Lehmann's bounds on three ¹A₁ levels of Li₂H₂⁶⁺ (pair of crossed bonds 3R/2 apart, R = 1.25 bohr)

Two electrons move in the continuum around fixed nuclei: the bonds Li(1)–Li(2) and H(1)–H(2) have length R and are perpendicular to each other and to the line between their midpoints, which are 3R/2 apart, where R = 1.25. In atomic units Ĥ = h₁ + h₂ + 1/r₁₂, with h = −∇²/2 − 3/r_Li(1) − 3/r_Li(2) − 1/r_H(1) − 1/r_H(2). Energies omit the nuclear repulsion, 1/1.25 + 9/1.25 + 4·3/2.073 ≈ 13.789. The point group is C2v, with Li(1) at (0.63, 0, −0.47), Li(2) at (−0.63, 0, −0.47), H(1) at (0, 0.63, 1.41) and H(2) at (0, −0.63, 1.41). In the sector ¹A₁ (totally symmetric), the levels are E₀ ≤ E₁ ≤ …, with each multiplet counted once. Enclose the lowest few together.

Energy bounds are rounded outwards (lower ones and ρ down, upper ones up), and certified gaps are rounded up. Heights above E₀ and their percentages come from the printed bounds.

The states of h below −1.52 are counted by the eigenvalues above 1 of its Birman–Schwinger kernel. Expanding that in 2024 Sturmians, with a bound on the rest, shows that eigenvalue number 29 is at most 0.974, so there are only 28: 12×a₁ + 7×b₁ + 6×b₂ + 3×a₂. Gaussian orbitals |i⟩ approximate those, and 2×b₂ + 4×a₁ + 2×b₁ + a₂ more allow for correlation. Bounds on their residuals prove h ≥ Σ eᵢ|i⟩⟨i| − 1.52(1 − P), where P projects on all 37. These are the main ones used below, with their radius about the centre of charge, their mean inverse distance from each kind of centre (which shows where they sit) and their e:

orbital | √⟨r²⟩ | ⟨1/r_Li(1)⟩ | ⟨1/r_H(1)⟩ | e
1a₁ | 0.872 | 1.89 | 0.50 | −8.367
1b₁ | 0.966 | 2.04 | 0.48 | −7.252
2a₁ | 1.29 | 0.77 | 0.93 | −4.674
3a₁ | 1.7 | 0.79 | 0.61 | −3.678
4a₁ | 1.5 | 0.94 | 0.46 | −3.444
5a₁ | 1.8 | 0.73 | 0.71 | −3.141
6a₁ | 2.3 | 0.54 | 0.51 | −2.543

Without repulsion a configuration has its bare energy, the sum of its e. A state with an electron outside P is only known to lie above −8.367 − 1.52 = −9.887, a ceiling on every bound from these orbitals. Bazley's projection restores part of the repulsion: by Cauchy–Schwarz, 1/r₁₂ is at least the operator that is (Q r₁₂ Q)⁻¹ on a set Q of configurations and 0 elsewhere, so that replacement lowers every level.

Alone in Q, a configuration is lifted by 1/⟨r₁₂⟩, which is less than its true ⟨1/r₁₂⟩, while the others stay at their bare energies. The lowest few are:

sector | configuration | bare | ⟨r₁₂⟩ | bare + 1/⟨r₁₂⟩ | ⟨1/r₁₂⟩
¹A₁ | (1a₁)² | −8.367 − 8.367 = −16.734 | 0.9597 | −15.69 | 1.42
¹A₁ | (1b₁)² | −7.252 − 7.252 = −14.504 | 1.070 | −13.57 | 1.42
¹A₁ | 1a₁ 2a₁ | −8.367 − 4.674 = −13.041 | 1.546 | −12.39 | 0.824
¹A₁ | 1a₁ 3a₁ | −8.367 − 3.678 = −12.045 | 1.638 | −11.43 | 0.824
¹A₁ | 1a₁ 4a₁ | −8.367 − 3.444 = −11.811 | 1.481 | −11.14 | 0.986
¹A₁ | 1a₁ 5a₁ | −8.367 − 3.141 = −11.508 | 1.895 | −10.98 | 0.704
¹A₁ | 1a₁ 6a₁ | −8.367 − 2.543 = −10.910 | 2.256 | −10.47 | 0.552

That projection supplies a ρ ≤ Eₙ. Take the lowest n Ritz functions ψ of K correlated Gaussians, with upper bounds λ and residuals r = (Ĥ − λ)ψ. If their matrix of (Ĥ − x)(Ĥ − ρ) has k negative eigenvalues, then at least k levels lie between x and ρ, so Eₙ₋ₖ > x. That is Lehmann's bound. Even with half its kinetic energy, h is certified to stay above −14.2. So with T the electrons' kinetic energy and any s > 0, Ĥ + c ≥ (T + s)/2 for c = 28.4 + s/2. Dividing the product by Ĥ + c gives a weighted bound, in which (ρ + c)μ takes the place of ‖r‖² when x is near λ, for a certified μ ≥ 2⟨r|(T + s)⁻¹|r⟩. For comparison, "one by one" estimates the gap from applying that to single functions from the top down, each taking as its ρ the better of the result for the level above and Bazley's bound on it.

¹A₁ has 16·17/2 (a₁⊗a₁) + 9·10/2 (b₁⊗b₁) + 8·9/2 (b₂⊗b₂) + 4·5/2 (a₂⊗a₂) = 227 configurations. With Q made from the lowest orbitals:

orbitals | size of Q | E₀ ≥ | E₁ ≥ | E₂ ≥ | E₃ ≥
1 | 1 | −15.693 | −14.504 | −13.041 | −12.045
2 | 2 | −15.632 | −13.410 | −13.041 | −12.045
3 | 4 | −15.628 | −13.408 | −12.383 | −12.045
4 | 5 | −15.625 | −13.407 | −12.382 | −12.045
6 | 12 | −15.604 | −13.382 | −12.371 | −11.508
9 | 21 | −15.597 | −13.362 | −12.349 | −11.382
13 | 34 | −15.592 | −13.348 | −12.337 | −11.370
28 | 133 | −15.582 | −13.326 | −12.329 | −11.341
32 | 175 | −15.566 | −13.289 | −12.321 | −11.310
37 | 227 | −15.533 | −13.223 | −12.311 | −11.299

Take n = 3, ρ = −11.299, s = 5 and c = 30.9. In brackets is each Ritz value's gap to its weighted lower bound, with both rounded outwards:

K | λ₀ | λ₁ | λ₂ | seconds
6 | −15.324 (2.743) | −12.890 (4.238) | −12.066 (4.584) | 0.4
12 | −15.432 (0.525) | −13.027 (1.628) | −12.217 (1.845) | 0.7
24 | −15.474 (0.077) | −13.094 (0.255) | −12.258 (0.918) | 2.2
48 | −15.479 (0.020) | −13.102 (0.056) | −12.279 (0.145) | 8.1
96 | −15.4813 (0.0025) | −13.1042 (0.0072) | −12.282 (0.030) | 20
192 | −15.48147 (0.00041) | −13.1044 (0.0014) | −12.2828 (0.0033) | 89

At K = 192, the certified gaps compare with the estimates from the matrix's diagonal alone:

level | ‖r‖²/(ρ − λ) | unweighted gap | μ(ρ + c)/(ρ − λ) | weighted gap | one by one
E₀ | 1.27/4.18247 ≈ 0.30 | 0.31 | 8.61×10⁻⁵·19.601/4.18247 ≈ 0.00040 | 0.00041 | 0.00065
E₁ | 1.69/1.8054 ≈ 0.94 | 0.95 | 0.000112·19.601/1.8054 ≈ 0.0012 | 0.0014 | 0.0025
E₂ | 1.11/0.9838 ≈ 1.1 | 1.2 | 0.000162·19.601/0.9838 ≈ 0.0032 | 0.0033 | 0.0032

level | leading configurations (uncertified) | best enclosure | height above E₀
E₀ | (1a₁)² 94% | [−15.48188, −15.48147] | —
E₁ | (1b₁)² 91% | [−13.1058, −13.1044] | [2.37567, 2.37748] (±0.038%)
E₂ | 1a₁ 2a₁ 93% | [−12.2861, −12.2828] | [3.19537, 3.19908] (±0.058%)